Weighted Anderson clusters for the spin-(3/2, ½, 1) Heisenberg distorted diamond chain

Each cell n ∈ ℤ has spins aₙ, bₙ and cₙ of lengths 3/2, ½ and 1 (ħ = 1), and

H = Σₙ [aₙ·bₙ + cₙ·aₙ₊₁ + 0.5 bₙ·cₙ + 2 (aₙ·cₙ + bₙ·aₙ₊₁)].

Bound the ground-state energy per cell, e, by sharing each coupling among its copies in a finite cluster, equally and then optimally.

Gaps come from the printed, rounded bounds.

If the translates of K add up to H, then e is at least K's lowest level. All bounds are verified and rounded outwards. On the consecutive sites a₁, b₁, c₁, a₂ (written a₁…a₂), equal shares give

K = a₁·b₁ + c₁·a₂ + (1/2) b₁·c₁ + 2 (a₁·c₁ + b₁·a₂).

The sectors of K begin at −7.127 for total spin ½ (4 multiplets), −9.007 for 3/2 (6), −5.149 for 5/2 (5), 0.202 for 7/2 (3) and 7 for 9/2 (1). So e ≥ −9.007.

On c₁…c₃, equal shares give

K = (1/2) (a₂·b₂ + a₃·b₃ + c₁·a₂ + c₂·a₃) + (1/4) (b₂·c₂ + b₃·c₃) + a₂·c₂ + a₃·c₃ + 2 b₂·a₃.

The lowest sectors of K begin at −8.763 for total spin 0 (25 multiplets), −9.022 for 1 (64), −8.093 for 2 (77) and −6.681 for 3 (65). So e ≥ −9.022.

The lowest multiplet has ⟨a₂·b₂⟩ = −0.58 and ⟨a₃·b₃⟩ = −0.74; ⟨c₁·a₂⟩ = −2.05 and ⟨c₂·a₃⟩ = −1.26; ⟨b₂·c₂⟩ = 0.37 and ⟨b₃·c₃⟩ = 0.43; ⟨a₂·c₂⟩ = −2.264 and ⟨a₃·c₃⟩ = −2.277. To first order, moving part of a positive coupling to a copy with a higher mean raises the level, though the joint optimum need not follow this for every copy. Optimizing and rounding gives

K = 0.9 a₂·b₂ + 0.1 a₃·b₃ + 0.1 c₁·a₂ + 0.9 c₂·a₃ + 1.3 b₂·c₂ − 0.8 b₃·c₃ + 0.8 a₂·c₂ + 1.2 a₃·c₃ + 2 b₂·a₃.

The lowest sectors of K begin at −8.644 for total spin 0, −8.8573 for 1, −8.486 for 2 and −7.595 for 3. So e ≥ −8.858. This cluster's −8.852 in the table below uses the shares before rounding.

Matrix-product states of bond dimension χ give e ≤ −7.615 (χ = 2), −8.246 (χ = 4), −8.491 (χ = 8), −8.513 (χ = 16) and −8.520 (χ = 32 to 48). For 8 of the 14 clusters tried, picked by their results, the table has the lower bound with equal shares, that level's total spin, and the bound with optimized shares. A gap is the distance to −8.520 as a fraction of |e| ≈ 8.520.

cluster | spins | states | equal shares | total spin | gap | optimized | gap | time
a₁…a₂ | 4 | 96 | −9.007 | 3/2 | 5.7% | −9.007 | 5.7% | 0.02 s
b₁…c₂ | 5 | 144 | −8.948 | 3/2 | 5.0% | −8.948 | 5.0% | 0.02 s
a₁…c₂ | 6 | 576 | −8.955 | 0 | 5.1% | −8.948 | 5.0% | 0.07 s
b₁…b₃ | 7 | 1152 | −9.094 | ½ | 6.7% | −8.910 | 4.6% | 0.07 s
c₁…c₃ | 7 | 1728 | −9.022 | 1 | 5.9% | −8.852 | 3.9% | 0.07 s
a₁…a₃ | 7 | 2304 | −8.794 | 3/2 | 3.2% | −8.697 | 2.1% | 0.1 s
b₁…c₃ | 8 | 3456 | −8.760 | 3/2 | 2.8% | −8.686 | 1.9% | 0.2 s
b₁…a₄ | 9 | 13824 | −8.758 | 0 | 2.8% | −8.685 | 1.9% | 2 s

So −8.685 ≤ e ≤ −8.520. The lower bound comes from the row b₁…a₄, whose shares are listed below. Optimized, a₁…a₃ already beats the −8.758 of nine spins with equal shares. The cluster b₁…b₃, which cuts a₁·b₁, a₁·c₁ on the left and b₃·c₃, a₃·c₃, b₃·a₄ on the right, leaves an optimized gap of 0.390, which is 2.2 times the 0.177 of a₁…a₃, which cuts c₀·a₁, b₀·a₁ on the left and a₃·b₃, a₃·c₃ on the right. On b₁…c₃ optimizing gains 0.074. With the rest kept equal, reweighting aₙ·bₙ and cₙ·aₙ₊₁ alone recovers 36% of the unrounded gain; bₙ·cₙ alone, 1%; aₙ·cₙ and bₙ·aₙ₊₁ alone, 38% (separate gains need not add up).

On b₁…a₄, the rounded shares below, listed from left to right, prove e ≥ −8.685. At the optimum, some state of the lowest level gives all copies of a term one mean. The means are uncertified.

term | copies' means at equal shares | new shares | common mean at the optimum | trial state
aₙ·bₙ | −0.77, −0.76 | 0.48, 0.52 | −0.763 | −0.713
cₙ·aₙ₊₁ | −1.70, −1.43, −1.65 | 0.07, 0.59, 0.34 | −1.542 | −1.391
bₙ·cₙ | 0.47, 0.45, 0.45 | 0.1, −0.04, 0.44 | 0.451 | 0.433
aₙ·cₙ | −2.21, −2.21 | 0.74, 1.26 | −2.197 | −2.214
bₙ·aₙ₊₁ | −1.11, −1.05, −1.15 | 0.23, 1.51, 0.26 | −1.106 | −1.103

Periodic rings have the uncertified energies per cell −8.9471 for 2 cells (below [−8.685, −8.520]) and −8.6837 for 3 (inside).

With coupling J on aₙ·cₙ and bₙ·aₙ₊₁, the cluster c₁…c₃ has these rounded best shares. The upper bounds use χ ≤ 16.

J | equal-share bound | shares of aₙ·bₙ | cₙ·aₙ₊₁ | bₙ·cₙ | aₙ·cₙ | e ≥ | e ≤
0.5 | −4.310 | 0.4, 0.6 | 0.2, 0.8 | 0.9, −0.4 | 0.4, 0.1 | −4.262 | −4.153
1 | −5.723 | 0.6, 0.4 | 0.2, 0.8 | 0.5, 0 | 0.6, 0.4 | −5.631 | −5.402
3 | −12.556 | 1, 0 | 0.1, 0.9 | 1.4, −0.9 | 0.9, 2.1 | −12.299 | −11.949
4 | −16.188 | 1, 0 | 0.1, 0.9 | 1.3, −0.8 | 0.9, 3.1 | −15.855 | −15.526